Three protons and five neutrons in the 0g9/2 shell with an attraction in J = 8 pairs alone: bounds on the lowest I = 1, T = 1 level

Three protons and five neutrons occupy one j = 9/2 orbit, a finite basis of 20 states. In MeV,
H = −n₈,
where n_J counts the pairs of angular momentum J = 0, …, 9 (isospin 1 for even J, 0 for odd). The lowest level thus has as many J = 8 pairs as its quantum numbers permit. Bound E, the lowest of the 39 levels with total spin I = 1 and isospin T = 1.

Bounds are rounded outwards (lower ones down, upper ones up), and the certificate's collected terms down. Gaps and percentages come from the printed numbers.

⟨H⟩ depends only on the mean n_J ≥ 0, so minimizing it under any conditions that every state obeys bounds E from below. There are 8·7/2 = 28 pairs, so E ≥ 28·(−1) = −28. Written as a sum over pairs, T² fixes Y = n₀ + n₂ + n₄ + n₆ + n₈ at T(T + 1)/2 + 3·8·6/8 = 19. Likewise I² fixes X = 2 n₁ + 6 n₂ + 12 n₃ + 20 n₄ + 30 n₅ + 42 n₆ + 56 n₇ + 72 n₈ + 90 n₉ at I(I + 1) + 8·6·j(j + 1) = 2 + 1188 = 1190. These sum rules give −16.28, at n₀ = 49/18, n₁ = 9 and n₈ = 293/18.

The square of the rank-k multipole operator (k = 2, …, 9) can't be negative. Recoupled into pairs, it is G_k = 8 + 2 Σ R_k(J) n_J ≥ 0, with R_k(J) = −10(−1)^J{9/2 9/2 J; 9/2 9/2 k} (a 6j symbol). The isovector one (k ≥ 1) is G′_k = 24 + 2 (Σ_(J even) − 3 Σ_(J odd)) R_k(J) n_J ≥ 0. The SO(5) quasi-spin Casimir gives n₀ = [(8 − v)(18 − v)/4 + t(t + 1) − 2]/10 at seniority v and reduced isospin t. State counting allows (v, t) = (2, 0), (4, 1), (6, 2), (6, 1), (6, 0) and (8, 1), with n₀ = 11/5, 7/5, 1, 3/5, 2/5 and 0, so n₀ ≤ 11/5.

Of these 18 inequalities the minimum violates six. Each step imposes the violated one that raises the bound most. Only the closest runners-up are named, and bounds come from the unrounded minima.
1. G₃ = 8 − (6006 n₀ + 4550 n₁ + 2093 n₂ − 555 n₃ − 2429 n₄ − 2709 n₅ − 1120 n₆ + 1568 n₇ + 2940 n₈ − 1764 n₉)/3003 is −27.0 there. Imposing G₃ ≥ 0 gives E ≥ −13.63, at n₂ ≈ 0.451, n₃ = 9, n₄ ≈ 4.93 and n₈ ≈ 13.62. In its place, G′₉ (which was −26) would give −15.04, G′₂ (which was −24) would give −15.34 and G₅ (which was −12) would give −15.63.
2. G₄ = 8 + (2574 n₀ + 1534 n₁ + 39 n₂ − 1041 n₃ − 1051 n₄ − 51 n₅ + 984 n₆ + 664 n₇ − 1116 n₈ + 324 n₉)/1287 is −15.1 there. Imposing G₄ ≥ 0 gives E ≥ −12.03, at n₀ ≈ 2.45, n₁ ≈ 1.29, n₄ ≈ 4.53, n₅ ≈ 7.71 and n₈ ≈ 12.02. In its place, G′₈ (which was −7.0) would give −13.38 and G′₅ (which was −6.4) would give −13.48.
3. G₅ = 8 − (858 n₀ + 338 n₁ − 247 n₂ − 387 n₃ − 17 n₄ + 339 n₅ + 104 n₆ − 376 n₇ + 204 n₈ − 36 n₉)/429 is −9.5 there. Imposing G₅ ≥ 0 gives E ≥ −11.32, at n₁ ≈ 0.736, n₂ ≈ 4.74, n₃ ≈ 1.46, n₅ ≈ 6.80, n₆ ≈ 2.94 and n₈ ≈ 11.32. In its place, G′₇ (which was −5.0) would give −11.84.
4. G′₃ = 24 − (6006 n₀ − 13650 n₁ + 2093 n₂ + 1665 n₃ − 2429 n₄ + 8127 n₅ − 1120 n₆ − 4704 n₇ + 2940 n₈ + 5292 n₉)/3003 is −5.16 there. Imposing G′₃ ≥ 0 gives E ≥ −11.30, at n₁ ≈ 1.17, n₂ ≈ 3.83, n₃ ≈ 1.80, n₄ ≈ 0.630, n₅ ≈ 6.03, n₆ ≈ 3.25 and n₈ ≈ 11.29.
Now all 18 hold. For a certificate, subtract the conditions with rounded multipliers, collect terms, and give all 28 pairs the lowest coefficient:
H ≥ H − 0.2399 G₃ − 0.2186 G₄ − 0.09116 G₅ − 0.005454 G′₃ − 0.000595 (Y − 19) + 0.009679 (X − 1190)
≥ −16.0349 + 0.2352 n₀ + 0.1693 n₁ + 0.1693 n₂ + 0.1694 n₃ + 0.1694 n₄ + 0.1694 n₅ + 0.1693 n₆ + 0.4660 n₇ + 0.1694 n₈ + 0.6771 n₉
≥ −16.0349 + 28·0.1693 ≥ −11.30.
Leaving out one group at a time, the linear program falls to −14.16 without the odd-rank G_k, to −13.38 without the even-rank G_k and to −11.32 without the G′_k, and can spare seniority.

Trial states in this sector bound E from above. One of greatest G₂, with n_J ≈ 0.80, 1.16, 4.73, 1.41, 4.14, 1.18, 2.88, 1.01, 6.46, 4.24, gives E ≤ −6.46. The best I = 1, T = 1 vector in 1,790 determinants (0.6 s), with n_J ≈ 0.62, 0.72, 1.76, 2.21, 3.09, 3.27, 4.91, 2.58, 8.62, 0.22, gives E ≤ −8.62. The best vector's excess of 2.68 MeV over −11.30 comes from the certificate's terms (multiplier times value in the unrounded state), led by 0.2967·2.58 for n₇ (29%), 0.2186·3.37 for G₄ (27%), 0.2399·2.48 for G₃ (22%), 0.09116·3.73 for G₅ (13%) and 0.5078·0.222 for n₉ (4%).

For O of the form a†a†a† (T1) or a†a†a (T2), the three-body terms of O†O + OO† ≥ 0 cancel, which leaves 49 matrix conditions on the n_J, of size ≤ 10. Step 4 violates 22, above all T2 at rank 3/2 and isospin 1/2. That one implies −56 n₀ − 14 n₁ − 26 n₂ + 26 n₃ + 82 n₄ + 21 n₅ + 22 n₆ + 31 n₇ − 39 n₈ + 25 n₉ ≥ 0, where step 4 has −260, and this cut alone gives −11.19. With all 49, a minimum (uncertified) has n_J ≈ 0.15, 1.78, 1.11, 3.04, 2.50, 3.09, 5.26, 1.10, 9.98, 0.00.
conditions | E ≥ | gap | time
sum rules | −16.28 | 532% | <1 ms
linear program | −11.30 | 186% | 4 ms
+ T1 | −10.96 | 163% | 40 ms
+ T2 | −9.98 | 94% | 0.1 s
Gaps to the upper bound are shares of the 1.44 MeV of binding below −7.18, the mean energy of all T = 1 states. So −9.98 ≤ E ≤ −8.62 MeV, with the lower bound from the T2 row, whose own certificate isn't printed.

Nearby spins have these numbers of levels, two lower bounds and upper bound.
I | levels | linear program | + T1, T2 | E ≤
0 | 8 | −11.28 | −9.92 | −7.34
1 | 39 | −11.30 | −9.98 | −8.62
2 | 53 | −11.34 | −10.08 | −8.56
3 | 79 | −11.39 | −10.16 | −9.30
4 | 86 | −11.47 | −10.22 | −9.39
5 | 103 | −11.57 | −10.30 | −9.67
6 | 102 | −11.68 | −10.38 | −9.04
7 | 109 | −11.82 | −10.46 | −9.23
A further trial vector, of unrestricted spin, puts the lowest T = 1 level at or below −11.50. Run on all 24 possible spins, listed or not, the linear program leaves 5 ≤ I ≤ 23 for it, the least bound among the rest being −11.47 at I = 4. Adding T1 and T2 leaves I = 21, 22 or 23, the least bound among the rest being −11.47 at I = 20.